Onsager's bound for 77 ions in a round harmonic trap

77 classical point ions move in three dimensions: 25 of kind A (charge q = 1, stiffness s = 1), 50 of kind B (charge q = 2, stiffness s = 3) and 2 of kind C (charge q = 1, stiffness s = 6). A pair at distance r has the energy qq′/r, and the trap gives each particle qsρ²/2, where ρ is its distance from the centre. Enclose the lowest energy E₀.

Bounds are rounded outwards (lower ones down, upper ones up). Percentage gaps come from the printed bounds.

Onsager's idea is to smear each charge over a ball of radius a. By Newton's theorem that can only lower the repulsions, and it adds the self-energy 3q²/(5a). The result is a charged fluid, whose energy is convex in its density, so it can't lie below the fluid's equilibrium.

The fluid. A layer that encloses the charge y balances at ρ³ = y/s, and adds (3/2)(sy²)^(1/3) per unit charge, whose integral is 0.9(sy⁵)^(1/3). Stiffer kinds lie inside, with empty gaps between them.
kind | y | ρ | energy
C | 0 to 2 | 0 to 0.693 | 5.2
B | 2 to 102 | 0.874 to 3.24 | 2886.2
A | 102 to 127 | 4.672 to 5.027 | 883.8
The total is 3775.2.

Smearing also raises a particle's trap energy by (3/10)qsa². The two costs are least at a³ = q/s, when the ball has the fluid's density, and then total 0.9q²/a. The table uses the unrounded a.
kind | a | cost each | cost in all
A | 1 | 0.9 | 22.5
B | 0.8736 | 4.12097 | 206.0
C | 0.5503 | 1.63541 | 3.3
Subtracting 231.8 gives E₀ ≥ 3543.4.

The best of 232 numerical descents gives 3543.4 ≤ E₀ ≤ 3556.5. Its particles lie at these ρ:
kind | fluid | crystal | 2a | median distance to the nearest particle of any kind
A | 4.67–5.03 | 25 at 4.81–4.82 | 2.00 | 2.42
B | 0.87–3.24 | 10 at 1.40–1.49, 40 at 2.51–2.74 | 1.75 | 1.41
C | 0.00–0.69 | 2 at 0.34–0.38 | 1.10 | 0.72

Overlapping balls account for 4.5% of the gap (uncertified, from unrounded values): 170 BB pairs within 1.75, the closest at 1.34 (4.1%); 10 BC pairs within 1.42, the closest at 1.15 (0.1%) and 1 CC pair within 1.10, the closest at 0.72 (0.3%). The rest is the smeared crystal's energy above the fluid's. Relative to the correlation energy, 218.7, by which the crystal undercuts the 3775.2 of the fluid, the gap is 6.0%. Other shapes, each at its best size, do no better:
smearing | lower bound | gap
hollow spheres | 3531.8 | 11%
Gaussian clouds | 3535.5 | 9.6%
balls of one radius, 0.877 | 3542.2 | 6.5%

By the virial theorem the trap holds a third of E₀, so in any ground state its energy is between 1181.1 and 1185.5.